Ground-state energy of a 4:1 mixture of parallel dipoles with Z = 1 and 5 in 2 dimensions

Classical parallel dipoles of the species P and Q, with moments Z = 1 and 5, fill a plane in the proportions 4:1. The pair energy is Z_i Z_j/r³. The dipoles are normal to the plane, and there is one per unit area on average. Bound E₀, the infimum of the energy per formula unit P₄Q over all periodic arrangements, with any cell.

Bounds are rounded outwards (lower ones down, upper ones up). Gaps and other differences come from the printed bounds.

Write 1/r³ = (2/√π) ∫ √τ exp(−τr²) dτ. Each Gaussian is nonnegative and so is its transform, so it contributes at least the larger of 0 and ½[(81/5)π/τ − 29], from the mean density and ΣZ² = 29. They cross at τ = (81/145)π. Integrating gives Onsager's smearing bound, E₀ ≥ (4π/3) × 29 × (81/145)^(3/2) ≥ 50.7.

A crystal with the energy ε per particle at density 1 has ερ^(3/2) at density ρ. Coexisting crystals at equal pressure then have the mean energy ⟨ε^(2/5)⟩^(5/2), so the table gives ε^(2/5). It has the pure crystals and the best compounds tried (overall or for this composition), whose free parameters are tuned within a range.
formula | structure type | if unmixed | change | value, at most
P | triangular | – | – | 1.816362
Q | triangular | – | – | 6.582311
PQ | checkerboard | 4.199337 | −0.036 | 4.162964
PQ | alternating rows (b/a = 1.3) | 4.199337 | −0.023 | 4.176473
PQ₂ | double rows (b/a = 3.77) | 4.993661 | −0.025 | 4.969027
P₂Q | double rows (b/a = 2.58) | 3.405012 | −0.042 | 3.363086
P₂Q | centred honeycomb | 3.405012 | −0.034 | 3.371205
P₄Q | squares in squares | 2.769552 | −0.034 | 2.735275
The lowest combination with the right composition is P₄Q, with E ≤ 61.869. Here P₄Q is p4mm with a = 2.236, Q at (0, 0), P at (0.219, 1/2).

More generally, replace each pair energy by a smooth h_ij(r) that is no larger. If the matrix of Fourier transforms ĥ_ij(k) is positive semidefinite, the sum of h over all pairs and self-pairs is a sum of squares over k, so keeping k = 0 alone gives E₀ ≥ [Σ n_i n_j ĥ_ij(0)/5 − Σ n_i h_ii(0)]/2, where n = 4, 1. A semidefinite program takes h_ij as a Gaussian-smoothed pair energy plus a polynomial in r² times a Gaussian, and interval arithmetic verifies it. Its dual is the relaxed optimum, a set of neighbour shells (uncertified, and counted only above 0.02 neighbours) that no crystal need have. The table has the nearest shell of each kind of pair. Gaps are relative to the size of the upper bound.
method | P around P | Q around P | Q around Q | lower bound | gap | seconds (per Gaussian width)
Gaussians | – | – | – | 50.7 | 18% | –
degree 3 | 3.56 at 0.92 | 2.85 at 1.32 | – | 61.138 | 1.2% | 0.7
degree 7 | 3.32 at 0.92 | 2.15 at 1.24 | 504 at 2.95 | 61.618 | 0.41% | 1.2
degree 15 | 3.38 at 0.92 | 2.07 at 1.24 | 4.89 at 2.36 | 61.649 | 0.36% | 2.2
degree 25 | 3.37 at 0.92 | 2.07 at 1.24 | 5.28 at 2.38 | 61.649 | 0.36% | 6.1
So 61.649 ≤ E₀ ≤ 61.869. For comparison, P₄Q has 2 P around P at 0.89, 2 Q around P at 1.22 and 4 Q around Q at 2.24.

Do the species mix? For one species with Z = 1 at density 1, the same method proves an energy ε of at least 4.4463725 per particle. By scaling, a fully separated state, whatever its crystals, has E ≥ 5[Σ n (Z²ε)^(2/5)/5]^(5/2) ≥ 63.825, and the pure crystals above give E ≤ 63.826. The combination above is lower, so mixing saves between 1.956 and 2.177 per formula unit.